Concavity between exact solutions for a linear rotor in an axial field

(a) A linear rotor has H = L² + V with V = −(4/3) cos θ − (1/16) cos²θ, in units of its rotational constant. E₀ is its lowest energy with L_z = 1. Enclose E₀ using nearby potentials whose lowest states are known in closed form.
(b) As in (a), with V = −(8/3) cos θ − (1/4) cos²θ.
(c) As in (a), with V = −16 cos θ − 9 cos²θ.

Bounds, including those on roots, are rounded outwards (lower ones down, upper ones up). Gaps and percentages come from the rounded numbers as printed.

(a) Writing ψ = f(θ) sin θ e^(iϕ) turns H into −∇² + V on f, where ∇²f = f″ + 3f′ cot θ, with weight sin³θ, and V gains the constant 2. With c = cos θ ∈ [−1, 1] and the constant 2 included, V = −c²/16 − 4c/3 + 2.

Let λ be the coefficient of c in V, here −4/3. The lowest level E(λ) is a minimum of linear functions, so it is concave. With φ = e^(c/4),
  Hφ = [(λ + 1)c + 31/16]φ
  H(cφ) = [(λ + 3/2)c² + 95c/16 − 1/2]φ
  H(c²φ) = [(λ + 2)c³ + 191c²/16 − c − 2]φ
At λ = −N/2 − 1, H keeps polynomials of degree N in c, times φ. The N + 1 eigenfunctions so found have at most N nodes in 0 < θ < π, so they are the lowest.

N = 0, λ = −1: E = 31/16.

N = 1, λ = −3/2: the matrix [[31/16, −1/2], [−1/2, 95/16]] has the characteristic polynomial E² − 63E/8 + 2881/256, with lowest root 63/16 − √17/2, between 1.8759 and 1.876.

N = 2, λ = −2: the matrix [[31/16, −1/2, −2], [−1, 95/16, −1], [0, −1/2, 191/16]] has the characteristic polynomial E³ − 317E²/16 + 26755E/256 − 529983/4096, with lowest root between 1.7913 and 1.7914.

The chord from N = 0 to 1 lies under the curve, so E₀ ≥ (1/3)(1.9375) + (2/3)(1.8759) ≥ 1.8964. The chord from N = 2 to 1, continued, lies over it: E₀ ≤ (4/3)(1.876) − (1/3)(1.7913) ≤ 1.9043.

A trial state does better. Take f = 1 + c/3 + c²/12, so that f′ = (−c/6 − 1/3) sin θ. Averaging over the normalized measure, ⟨cⁿ⁺²⟩/⟨cⁿ⟩ = (n + 1)/(n + 5) and odd moments vanish, so ⟨c²⟩ = 1/5, ⟨c⁴⟩ = 3/35 and ⟨c⁶⟩ = 1/21. Then
  norm = ⟨c⁴/144 + c³/18 + 5c²/18 + 2c/3 + 1⟩ = 1/1680 + 1/18 + 1 = 5323/5040
  kinetic = ⟨−c⁴/36 − c³/9 − c²/12 + c/9 + 1/9⟩ = −1/420 − 1/60 + 1/9 = 29/315
  potential = ⟨−c⁶/2304 − 11c⁵/864 − 67c⁴/864 − 65c³/216 − 19c²/48 + 2⟩ = −1/48384 − 67/10080 − 19/240 + 2 = 92615/48384
and E₀ ≤ (29/315 + 92615/48384)/(5323/5040) < 1.8996.

So 1.8964 ≤ E₀ ≤ 1.8996, a gap of 0.097% of the height above the bottom of the well (3.29). Numerically (uncertified) E₀ ≈ 1.89908. On the same scale the lower bound misses it by 0.081%, and the upper bounds 1.9043 and 1.8996 by 0.16% and 0.016%.

(b) With c = cos θ ∈ [−1, 1] and the constant 2 included, V = −c²/4 − 8c/3 + 2.

Let λ be the coefficient of c in V, here −8/3. With φ = e^(c/2),
  Hφ = [(λ + 2)c + 7/4]φ
  H(cφ) = [(λ + 3)c² + 23c/4 − 1]φ
  H(c²φ) = [(λ + 4)c³ + 47c²/4 − 2c − 2]φ
At λ = −N − 2, H keeps polynomials of degree N in c, times φ.

N = 0, λ = −2: E = 7/4.

N = 1, λ = −3: the matrix [[7/4, −1], [−1, 23/4]] has the characteristic polynomial E² − 15E/2 + 145/16, with lowest root 15/4 − √5, between 1.5139 and 1.514.

N = 2, λ = −4: the matrix [[7/4, −1, −2], [−2, 23/4, −2], [0, −1, 47/4]] has the characteristic polynomial E³ − 77E²/4 + 1507E/16 − 5583/64, with lowest root between 1.2038 and 1.2039.

The chord from N = 0 to 1 lies under the curve, so E₀ ≥ (1/3)(1.75) + (2/3)(1.5139) ≥ 1.5926. The chord from N = 2 to 1, continued, lies over it: E₀ ≤ (4/3)(1.514) − (1/3)(1.2038) ≤ 1.6174.

A trial state does better. Take f = 1 + 2c/3 + c²/4, so that f′ = (−c/2 − 2/3) sin θ. Averaging over the normalized measure, ⟨cⁿ⁺²⟩/⟨cⁿ⟩ = (n + 1)/(n + 5) and odd moments vanish, so ⟨c²⟩ = 1/5, ⟨c⁴⟩ = 3/35 and ⟨c⁶⟩ = 1/21. Then
  norm = ⟨c⁴/16 + c³/3 + 17c²/18 + 4c/3 + 1⟩ = 3/560 + 17/90 + 1 = 6019/5040
  kinetic = ⟨−c⁴/4 − 2c³/3 − 7c²/36 + 2c/3 + 4/9⟩ = −3/140 − 7/180 + 4/9 = 121/315
  potential = ⟨−c⁶/64 − c⁵/4 − c⁴ − 59c³/27 − 23c²/12 + 2⟩ = −1/1344 − 3/35 − 23/60 + 2 = 1469/960
and E₀ ≤ (121/315 + 1469/960)/(6019/5040) = 38593/24076 < 1.6030.

So 1.5926 ≤ E₀ ≤ 1.6030, a gap of 0.23% of the height above the bottom of the well (4.52). Numerically (uncertified) E₀ ≈ 1.60152. On the same scale the lower bound misses it by 0.20%, and the upper bounds 1.6174 and 1.6030 by 0.35% and 0.033%.

(c) With c = cos θ ∈ [−1, 1] and the constant 2 included, V = −9c² − 16c + 2.

Let λ be the coefficient of c in V, here −16. With φ = e^(3c),
  Hφ = [(λ + 12)c − 7]φ
  H(cφ) = [(λ + 18)c² − 3c − 6]φ
  H(c²φ) = [(λ + 24)c³ + 3c² − 12c − 2]φ
At λ = −6N − 12, H keeps polynomials of degree N in c, times φ.

N = 0, λ = −12: E = −7.

N = 1, λ = −18: the matrix [[−7, −6], [−6, −3]] has the characteristic polynomial E² + 10E − 15, with lowest root −5 − 2√10, between −11.3246 and −11.3245.

N = 2, λ = −24: the matrix [[−7, −6, −2], [−12, −3, −12], [0, −6, 3]] has the characteristic polynomial E³ + 7E² − 153E − 207, with lowest root between −15.8361 and −15.836.

The chord from N = 0 to 1 lies under the curve, so E₀ ≥ (1/3)(−7) + (2/3)(−11.3246) ≥ −9.8831. The chord from N = 2 to 1, continued, lies over it: E₀ ≤ (4/3)(−11.3245) − (1/3)(−15.8361) ≤ −9.8206.

A rough trial state does no better. Take f = 1 + 6c + 7c², so that f′ = (−14c − 6) sin θ. Averaging over the normalized measure, ⟨cⁿ⁺²⟩/⟨cⁿ⟩ = (n + 1)/(n + 5) and odd moments vanish, so ⟨c²⟩ = 1/5, ⟨c⁴⟩ = 3/35 and ⟨c⁶⟩ = 1/21. Then
  norm = ⟨49c⁴ + 84c³ + 50c² + 12c + 1⟩ = 21/5 + 10 + 1 = 76/5
  kinetic = ⟨−196c⁴ − 168c³ + 160c² + 168c + 36⟩ = −84/5 + 32 + 36 = 256/5
  potential = ⟨−441c⁶ − 1540c⁵ − 1696c⁴ − 740c³ − 101c² + 8c + 2⟩ = −21 − 5088/35 − 101/5 + 2 = −1292/7
and E₀ ≤ (256/5 − 1292/7)/(76/5) = −1167/133 < −8.7744.

So −9.8831 ≤ E₀ ≤ −9.8206, a gap of 0.41% of the height above the bottom of the well (15.1). Numerically (uncertified) E₀ ≈ −9.85829. On the same scale the lower bound misses it by 0.16%, and the upper bounds −9.8206 and −8.7744 by 0.25% and 7.2%.